Ground-state conditions that use the Hamiltonian: two C–O π bonds and two lone pairs of Ni(CO)H₃⁻ with its Ni–C bond stretched to 2.35 Å

Ni(CO)H₃⁻, tetrahedral at the metal, with its Ni–C bond stretched from 1.76 to 2.35 Å. Its heavy atoms lie along y. Bond lengths in Å: C–O 1.15. We keep 8 electrons in 6 localized RHF/def2-SVP orbitals, and freeze the other 38. Filled in the mean field: 1 = sp(O), 2 = πz(C–O), 3 = πx(C–O), 4 = sp(C). Empty: 5 = πz*(C–O), 6 = π*(C–O).

H = Σ h_pq E_pq + ½ Σ (pq|rs)(E_pq E_rs − δ_qr E_ps), where E_pq = a_p†a_q + b_p†b_q, and a and b annihilate up and down electrons. Our bounds are for this finite model, defined by these rounded integrals, with h_pq = h_qp, (pq|rs) = (qp|rs) = (rs|pq) and all others zero. All energies are in millihartree.
h11 = −4602, h22 = −4250, h33 = −4242, h44 = −3106, h55 = −3314, h66 = −3368, h14 = 30, h25 = 463, h34 = 1, h36 = 466, h46 = 1
(11|11) = 891, (11|22) = 633, (11|33) = 630, (11|44) = 276, (11|55) = 444, (11|66) = 453, (22|22) = 653, (22|33) = 595, (22|44) = 364, (22|55) = 508, (22|66) = 484, (33|33) = 649, (33|44) = 366, (33|55) = 476, (33|66) = 517, (44|44) = 641, (44|55) = 510, (44|66) = 515, (55|55) = 554, (55|66) = 515, (66|66) = 570
(12|12) = 67, (13|13) = 67, (14|14) = 1, (15|15) = 36, (16|16) = 38, (23|23) = 28, (24|24) = 15, (25|25) = 130, (26|26) = 13, (34|34) = 16, (35|35) = 12, (36|36) = 134, (45|45) = 76, (46|46) = 77, (56|56) = 24
(11|14) = 7, (11|25) = −186, (11|36) = −188, (22|14) = −2, (22|25) = −116, (22|36) = −99, (33|14) = −2, (33|25) = −97, (33|36) = −115, (44|14) = −4, (44|25) = 98, (44|36) = 101, (44|46) = −1, (55|14) = −6, (55|25) = 27, (55|36) = 19, (66|14) = −6, (66|25) = 17, (66|36) = 27, (66|46) = 1
(12|15) = −46, (12|24) = −2, (12|45) = 4, (13|16) = −47, (13|34) = −1, (13|46) = 4, (14|25) = −4, (14|36) = −4, (15|24) = −4, (15|45) = −13, (16|34) = −4, (16|46) = −13, (23|26) = −9, (23|35) = −8, (23|56) = 16, (24|45) = 32, (25|36) = 106, (26|35) = 13, (26|56) = 4, (34|46) = 33, (35|56) = 5

We want to raise a lower bound on the energy E of the lowest singlet by using that it is an eigenstate, and not just any state. The variational 2-RDM (two-electron reduced density matrix) lower bound, or bootstrap, is a semidefinite program. Its unknowns are the one- and two-body moments (expectation values), and it minimizes ⟨H⟩ under conditions that the true state meets. The moments that it finds, the minimizer, need not be those of any state. They can be taken real, and averaged over spin rotations and the changes of orbitals' signs that leave H unchanged. They obey the sum rules ⟨N⟩ = 8, ⟨E_pq N⟩ = 8⟨E_pq⟩ and ⟨S²⟩ = 0, with ⟨b_p†a_q S₊⟩ = 0 since S₊ = Σ a_p†b_p annihilates a singlet. The usual conditions are ⟨O†O⟩ ≥ 0 for every O that removes two electrons (the P condition), adds two (Q) or moves one (G), and each splits into a singlet and a triplet block by the spin of O. We first tried the removal, attachment and spin-flip conditions below on top of P, Q and G, with thresholds just under the exact ones, but together they closed under 1% of the gap. So, to give them more to do, we start with Q alone. At each step we try further conditions, going on to larger ones, up to a limit, if none gains much. We shortlist them by their results, and from that list keep the cheapest that gains at least nine tenths as much as the best.

For orbital 1, say, α1 = a1†a1, β1 = b1†b1, α1′ = 1 − α1, n1 = E11, m1 = 2 − n1, S1 is its spin, and z1, s1 and d1 project on zero, single and double occupation. A configuration lists the number of electrons in each orbital. The upper bound comes from a trial state, here the lowest singlet eigenvector, at −18568.618. Its main configurations, with their weights rounded down, are 222200 94.1%, 211211 1.9%, 220202 1.0%, 202220 0.99%, 222002 0.59%, 222020 0.57%. Numbers are computed in floating point unless they are called proved. Proved bounds are rounded outwards. Unproved energies and gains can be off by 1 in their last digit, as we round them so that they add up. Working uses the printed numbers, an expectation value given without working uses the unrounded moments, and a 0 may be a small number rounded.

If O takes the state into sectors whose energies are all at least E + Δ, then ⟨O†[H, O]⟩ ≥ Δ⟨O†O⟩. With O a combination of single annihilators (removal) or creators (attachment), this is a matrix condition on the two-body moments, as in the extended Koopmans theorem. For spin flips, O is a combination of the a_p†b_q, and we add the same inequality for O†, which cancels the three-body terms.

We need proved thresholds Δ. The trial state proves E ≤ −18568.617, and P, Q and G prove these bounds on the neighbouring sectors, all rounded outwards.
Removing an electron gives a doublet, at least −18154.015. So removal energies are at least −18154.015 − (−18568.617) ≥ 414.
Adding an electron gives a doublet, at least −18231.412. So attachment energies are at least −18231.412 − (−18568.617) ≥ 337.
Flipping a spin gives a triplet, at least −18419.339. So spin-flip energies are at least −18419.339 − (−18568.617) ≥ 149.

Step 1. Q alone gives −18718.999, which leaves a gap of 150.381. We show a few of the moments, rounded, in units of 10⁻³. We mostly pick ones that differ a lot from the trial state's, or that a test below depends on.
moment | meaning | trial state | minimizer
d6 | π*(C–O) doubly occupied | 19 | 525
n5 | electrons in πz*(C–O) | 58 | 158
z3 | πx(C–O) empty | 12 | 103
n5n6 | electrons in πz*(C–O) times electrons in π*(C–O) | 26 | −640
S5·S6 | spin correlation of πz*(C–O) and π*(C–O) | −4 | 684
E65² | a pair from πz*(C–O) to π*(C–O) | 16 | −2734
E62E53 | electrons from πz(C–O) to π*(C–O) and from πx(C–O) to πz*(C–O) | 87 | 747
Against the trial state, the minimizer changes the terms of H that move no electrons by +168.54. Among the others, it saves most on moving two electrons from πz(C–O) and πx(C–O) to πz*(C–O) and π*(C–O) (−84.70), then a pair from πx(C–O) to π*(C–O) (−73.51), then a pair from πz(C–O) to πz*(C–O) (−71.18).
With K = n5 + n6 electrons excited, ⟨K(K − 1)⟩/⟨K⟩ would be 1 for double excitations alone. It is 1.06 in the trial state and 2.60 in the minimizer, whose excitations come in larger bunches.

The largest Δ at which each condition holds in the trial state is 474 for removal, 342 for attachment and 292 for spin flips, and in the minimizer 400, 409 and −31. That leaves out the eigenvectors of the right-hand side's matrix with eigenvalues under 0.0001.

At each step we search separately for broken removal, attachment and spin-flip inequalities, and reserve up to two numbered tests for them in this step, and up to one in each later step, even if other kinds of test promise more. To find the other numbered tests, we scan thousands of simple inequalities at the minimizer, and pick a few that it breaks, favouring short ones with a large estimated gain.

(1) This tests the energy of flipping a spin in πz*(C–O) and π*(C–O), with O = a5†b6 + a6†b5. We write out the commutator's largest terms, with the moments as plain numbers, and add the others last.
⟨[O†, [H, O]]⟩ = ⟨94 E65² − 122 E63² + 122 E53² + 117 E62² − 117 E52² − 110 d6 − 62 E52E63 + …⟩ = 94(−2.734) − 122(−0.7496) + 122(0.7482) + 117(0.7446) − 117(−0.7433) − 110(0.5249) − 62(−0.7465) + 58.19 ≈ 146.55
⟨O†O + OO†⟩ = ⟨n5 + n6 − n5n6 + (4/3) S5·S6 − 2 E65²⟩ = 7.3321
With Δ = 149, ⟨[O†, [H, O]]⟩ − Δ⟨O†O + OO†⟩ = 146.55 − 149(7.3321) ≈ −945.93, which is impossible. The trial state gives 41.67.

(2) This tests the energy of removing an electron from sp(C), with O = b4.
⟨O†[H, O]⟩ = ⟨485 − 472 n5 − 476.5 n6 + 356.5 m2 + 358 m3 − 164 E52 − 169 E63 + …⟩ = 485 − 472(0.1578) − 476.5(0.1554) + 356.5(0.1578) + 358(0.1554) − 164(0.1483) − 169(0.134) + 0.01 ≈ 401.4
⟨O†O⟩ = ⟨1 − ½ m4⟩ = 1
With Δ = 414, ⟨O†[H, O]⟩ − Δ⟨O†O⟩ = 401.4 − 414(1) = −12.6, which is impossible. The trial state gives 61.65. Mixing in 12.6/74.25 ≈ 17% of the trial state would repair it, so alone it can close at most that much of the gap.

(3) The spin of π*(C–O) can couple to πx(C–O) only while that holds one electron, and S3·S6 is −¾ in a singlet and ¼ in a triplet. So S3·S6 ≥ −¾ s3.
⟨¾ s3 + S3·S6⟩ = ¾(−50) + (−21) = −58.5, which is impossible. The trial state gives 0.7.

Erdahl's T2 condition is ⟨O†O + OO†⟩ ≥ 0 for any sum O of products of a creator followed by two annihilators. The three-body terms cancel. T2′ extends T2 by letting each of its two squares add its own single annihilators, on any of the same orbitals, to O. Three sets in braces give the orbitals for each of O's three factors. We can ask that a few orbitals have a positive reduced density matrix, with only the electron numbers and spins that the other orbitals can complete. Its higher moments are new unknowns, shared with any other condition on those orbitals.
A condition's cost is its number of Lagrange multipliers: one for an equation or inequality, and r(r + 1)/2 for each spin block with r rows, which makes 2034 for P, Q and G. Its least eigenvalue is that of its matrix at the current minimizer, in the moments' units, with a row for each distinct product of operators. Its gain is the rise in the bound when we add it and solve again. A density matrix has a row for each allowed state. Higher moments are chosen to make the least eigenvalue as large as possible, even where kept conditions share them.
To search for good orbitals for a type of condition, we estimate the gains of many choices, solve with up to three of the most promising, and list the best. Other candidates may just take the orbitals of a numbered test. In all we solve with 12 conditions, and list 11.
condition | cost | least eigenvalue | gain
(2) alone | 1 | – | 1.184
(1) alone | 1 | – | 1.951
density matrix of {3,6} | 15 | −116 | 1.209
attachment energies ≥ 337 | 21 | – | 0.000
removal energies ≥ 414 | 21 | – | 1.483
T2′ on {5,6}†{2}{5,6} | 115 | −1828 | 19.322
triplet P | 120 | 0 | 0.000
singlet P | 231 | −855 | 18.063
spin-flip energies ≥ 149 | 666 | – | 17.708
singlet G | 666 | −1855 | 141.643
triplet G | 666 | −928 | 21.675
We keep singlet G, and the gap falls to 8.738.

Step 2. The unit is now 10⁻⁴.
moment | meaning | trial state | minimizer
z4 | sp(C) empty | 127 | 217
n5n6 | electrons in πz*(C–O) times electrons in π*(C–O) | 261 | 711
S5·S6 | spin correlation of πz*(C–O) and π*(C–O) | −36 | −198
E63² | a pair from πx(C–O) to π*(C–O) | −2010 | −2587
E64² | a pair from sp(C) to π*(C–O) | −1544 | −2015
⟨K(K − 1)⟩/⟨K⟩ is 1.62, against 1.06 in the trial state.

(4) X = β1′ + β4′ − α4′ takes integer values, so X(X − 1) ≥ 0.
⟨½X(X − 1)⟩ = ⟨α4′ − β1′α4′ + β1′β4′ − α4′β4′⟩ = 155 − 7 + 1 − 217 = −68, which is impossible. The trial state gives 0.

(5) This tests the amplitude for moving a pair from sp(C) to π*(C–O) with the T2′ operators u = a4, v = b4†a5b5 and w = b4†a6b6, writing (u,v) for ⟨u†v + vu†⟩.
⟨uu†⟩ = ⟨α4′⟩ = 155
(v,v) = ⟨β4′α5β5 + β4α5′β5′⟩ = ⟨1 − β4′ − α5 − β5 + β4′α5 + β4′β5 + α5β5⟩ = 10000 − 155 − 344 − 344 + 136 + 119 + 205 = 9617
(w,w) = ⟨β4′α6β6 + β4α6′β6′⟩ = ⟨1 − β4′ − α6 − β6 + β4′α6 + β4′β6 + α6β6⟩ = 10000 − 155 − 348 − 348 + 135 + 121 + 209 = 9614
⟨vu†⟩ = ⟨a5†b5†b4a4⟩ = −985
⟨wu†⟩ = ⟨a6†b6†b4a4⟩ = −1008
(v,w) = ⟨a6†b6†b5a5⟩ = −168
For O = 11u + v + w and R = v + w, ⟨R†R + OO†⟩ = 121(155) + 9617 + 9614 + 22(−985) + 22(−1008) + 2(−168) = −6196, which is impossible. The trial state gives 1350.

The stability condition is ⟨[O†, [H, O]]⟩ ≥ 0 for every combination O of the E_pq, which keeps N and S and so can't lower the energy.
condition | cost | least eigenvalue | gain
(4) alone | 1 | – | 3.136
density matrix of {1,4} | 15 | −17 | 3.512
removal energies ≥ 414 | 21 | – | 0.000
attachment energies ≥ 337 | 21 | – | 0.000
T2′ on {1,4}†{4}{1,4} | 58 | −87 | 3.511
density matrix of {4,5,6} | 91 | −40 | 5.329
triplet P | 120 | 81 | 0.000
singlet P | 231 | −352 | 1.046
stability condition | 666 | – | 0.000
spin-flip energies ≥ 149 | 666 | – | 0.000
triplet G | 666 | −131 | 4.876
The last addition has cut the gain of spin-flip energies ≥ 149 from 17.708 to 0.000. We keep the density matrix of {4,5,6}, and the gap falls to 3.409.

Step 3.
moment | meaning | trial state | minimizer
d5 | πz*(C–O) doubly occupied | 178 | 268
d6 | π*(C–O) doubly occupied | 188 | 277
z1 | sp(O) empty | 6 | 9
S5·S6 | spin correlation of πz*(C–O) and π*(C–O) | −36 | 23
E63² | a pair from πx(C–O) to π*(C–O) | −2010 | −2297
⟨K(K − 1)⟩/⟨K⟩ is 1.25, against 1.06 in the trial state.

(6) W = 2 S1·S4 − S1·S2 vanishes unless sp(O) has an unpaired electron. If only orbital 4 has one too, W ≥ −3/2, and if only 2 has, W ≥ −¼. If both have, W is ¼ in the quartet and −¼ ± ½√7 in the doublets. So, rounding down, W ≥ −(13/8) s1.
⟨(13/8) s1 + 2 S1·S4 − S1·S2⟩ = (13/8)(4) + 2(−7) − 2 = −9.5, which is impossible. The trial state gives 0.5.

(7) The spin of π*(C–O) can't pair fully with πx(C–O) and πz*(C–O) at once. They have spin j ≤ 1, and its product with a spin ½ is at least −(j + 1)/2. So S6·(S3 + S5) ≥ −s6.
⟨s6 + S3·S6 + S5·S6⟩ = 93 + (−150) + 23 = −34, which is impossible. The trial state gives 26.2. So alone it can close at most 34/60.2 ≈ 56% of the gap.

We solve with 13 conditions, and list 11.
condition | cost | least eigenvalue | gain
(7) alone | 1 | – | 0.013
(6) alone | 1 | – | 0.099
removal energies ≥ 414 | 21 | – | 0.000
attachment energies ≥ 337 | 21 | – | 0.000
density matrix of {1,2,4} | 91 | −1.6 | 0.318
density matrix of {3,5,6} | 91 | −9.0 | 0.634
triplet P | 120 | 37 | 0.000
T2′ on {2}†{5,6}{2,3,6} | 205 | −43 | 0.369
singlet P | 231 | −66 | 0.118
spin-flip energies ≥ 149 | 666 | – | 0.001
triplet G | 666 | −69 | 0.773
We keep triplet G, and the gap falls to 2.636.

Step 4.
moment | meaning | trial state | minimizer
z3 | πx(C–O) empty | 118 | 141
n5n6 | electrons in πz*(C–O) times electrons in π*(C–O) | 261 | 352
S5·S6 | spin correlation of πz*(C–O) and π*(C–O) | −36 | −85
E63² | a pair from πx(C–O) to π*(C–O) | −2010 | −2204
E23E65 | electrons from πx(C–O) to πz(C–O) and from πz*(C–O) to π*(C–O) | −396 | −472
Against the trial state, the minimizer changes the terms of H that move no electrons by +5.09. Among the others, it saves most on moving a pair from πx(C–O) to π*(C–O) (−2.60), then a pair from πz(C–O) to πz*(C–O) (−2.55), then two electrons from πz(C–O) and πx(C–O) to πz*(C–O) and π*(C–O) (−0.84).

(8) This tests the amplitude for moving two electrons from πx(C–O) and πz*(C–O) to πz(C–O) and π*(C–O) with the T2 operators u = b3†a3a5, v = b2†a3a6 and w = b3†a2a6.
(u,u) = ⟨α3β3′α5 + α3′β3α5′⟩ = ⟨α3′ − α3′β3′ − α3′α5 + β3′α5⟩ = 245 − 141 − 54 + 82 = 132
(v,v) = ⟨β2′α3α6 + β2α3′α6′⟩ = ⟨α3′ − β2′α3′ + β2′α6 − α3′α6⟩ = 245 − 78 + 82 − 245 = 4
(w,w) = ⟨α2β3′α6 + α2′β3α6′⟩ = ⟨α2′ − α2′β3′ − α2′α6 + β3′α6⟩ = 242 − 78 − 55 + 144 = 253
(u,v) = ⟨−a6†b3†b2a5⟩ = 12
(u,w) = ⟨a2†a6†a5a3⟩ = −189
(v,w) = ⟨−a3†b3†b2a2⟩ = −31
For O = 5u + 4v + 4w, (O,O) = 25(132) + 16(4) + 16(253) + 40(12) + 40(−189) + 32(−31) = −660, which is impossible. The trial state gives 7.5.

T1 is like T2, but for products of three annihilators. Doublet or quartet limits O to that spin.
We solve with 31 conditions, and list 12. From a long list like this one we also drop some at random, but never the best of all.
condition | cost | least eigenvalue | gain
(8) alone | 1 | – | 0.265
attachment energies ≥ 337 | 21 | – | 0.000
removal energies ≥ 414 | 21 | – | 0.000
density matrix of {3,5,6} | 91 | −1.1 | 0.341
triplet P | 120 | 22 | 0.000
T2 on {2,3}†{2,3}{5,6} | 172 | −15 | 0.375
singlet P | 231 | −127 | 0.509
density matrices of {2,3,5}, {2,3,6}, {2,5,6} and {3,5,6} | 364 | −1.3 | 0.571
density matrix of {2,3,5,6} | 507 | −1.8 | 1.465
spin-flip energies ≥ 149 | 666 | – | 0.000
quartet T2 on {2,3,4,5}†{2,3,4,5}{1,3,4,5,6} | 1596 | −15 | 0.594
all of T1 | 2695 | −126 | 0.877
The last addition has raised the gain of singlet P from 0.118 to 0.509. We keep the density matrix of {2,3,5,6}, and the gap falls to 1.171.

Step 5.
moment | meaning | trial state | minimizer
m1 | holes in sp(O) | 16 | 31
m1n5 | holes in sp(O) times electrons in πz*(C–O) | 17 | 38
E63 | an electron from πx(C–O) to π*(C–O) | 228 | 235
E41² | a pair from sp(O) to sp(C) | 48 | 67
E41E63 | electrons from sp(O) to sp(C) and from πx(C–O) to π*(C–O) | −3 | −36

(9) This tests the amplitude for moving a pair from sp(O) to sp(C) with the T2 operators u = b1†b3a4, v = b4†a4b6, w = b4†a1b3 and x = b4†a1b6.
(u,u) = ⟨β1′β3α4 + β1β3′α4′⟩ = ⟨β1′ − β1′β3′ − β1′α4′ + β3′α4′⟩ = 16 − 2 − 5 + 3 = 12
(v,v) = ⟨α4β4′β6 + α4′β4β6′⟩ = ⟨α4′ − α4′β4′ − α4′β6 + β4′β6⟩ = 133 − 128 − 71 + 71 = 5
(w,w) = ⟨α1β3β4′ + α1′β3′β4⟩ = ⟨β4′ + α1′β3′ − α1′β4′ − β3′β4′⟩ = 133 + 2 − 5 − 3 = 127
(x,x) = ⟨α1β4′β6 + α1′β4β6′⟩ = ⟨α1′ − α1′β4′ − α1′β6 + β4′β6⟩ = 16 − 5 − 9 + 71 = 73
(u,v) = ⟨−b1†b6†b4b3⟩ = 4
(u,w) = ⟨a4†b4†b1a1⟩ = 34
(u,x) = 0
(v,w) = ⟨a4†b6†b3a1⟩ = −9
(v,x) = ⟨−a4†a1 + a4†a1β4′ + a4†a1β6⟩ = −31 + 25 + 14 = 8
(w,x) = ⟨−b6†b3α1′ + b6†b3β4′⟩ = −(−3) + 14 = 17
For O = 6u − 6v − 2w + x, (O,O) = 36(12) + 36(5) + 4(127) + 73 − 72(4) − 24(34) + 12(0) + 24(−9) − 12(8) − 4(17) = −291, which is impossible. The trial state gives 166.

Braces limit O to some orbitals.
We solve with 16 conditions, and list 12.
condition | cost | least eigenvalue | gain
(9) with any coefficients | 10 | −3.7 | 0.065
attachment energies ≥ 337 | 21 | – | 0.000
removal energies ≥ 414 | 21 | – | 0.000
triplet P | 120 | 16 | 0.000
T2 on {1,4}†{1,4}{3,6} | 172 | −5.3 | 0.096
singlet P | 231 | −106 | 0.313
density matrices of {1,2,4}, {1,3,4}, {1,4,5} and {1,4,6} | 364 | −0.38 | 0.230
spin-flip energies ≥ 149 | 666 | – | 0.005
all of T1 | 2695 | −106 | 0.321
T2′ on {2,3,4,5,6}†{4,5}{3,4,5,6} | 2810 | −38 | 0.163
T2′ on {1,2,4,5} | 2928 | −6.5 | 0.122
T2′ on {2,3,4,5,6}†{4,5,6}{2,3,4,5,6} | 7705 | −108 | 0.683
We keep T2′ on {2,3,4,5,6}†{4,5,6}{2,3,4,5,6}, and the gap falls to 0.488.

How much does the threshold matter? The least spin-flip energy, from the sectors' lowest eigenvalues, is 279.3. We impose the spin-flip condition with several thresholds, valid or not.
Δ | bound at the start | with our other additions
99 | −18701.274 | −18569.106
149 | −18701.291 | −18569.106
297 | −18672.691 | −18569.074
322 | over 100 above the trial state | over 100 above the trial state
392 | over 100 above the trial state | over 100 above the trial state
From Δ = 322 on, a result lies above the trial state's −18568.618. So a threshold that is only guessed can give a false bound.

Our five additions cost 9635. Leaving out each addition in turn would lose 0.000, 0.000, 0.084, 0.240 and 0.683. So singlet G, for one, could now be dropped. For comparison, P, Q and G leave 3.161 alone, or 0.139 with all of T2′.

For the conditions that we kept, the Lagrange multipliers write H as a constant plus terms with nonnegative expectation values (a sum-of-squares certificate, too long to print). Rounding them and the trial state, checking in exact arithmetic and rounding the result outwards proves −18569.107 ≤ E ≤ −18568.617.
Evaluating the certificate in the trial state shows where the remaining gap is, rounded so as to add up: 0.173 in Q, 0.019 in triplet G, 0.051 in the density matrix of {2,3,5,6} and 0.245 in T2′ on {2,3,4,5,6}†{4,5,6}{2,3,4,5,6}. The other conditions have under 0.001 each.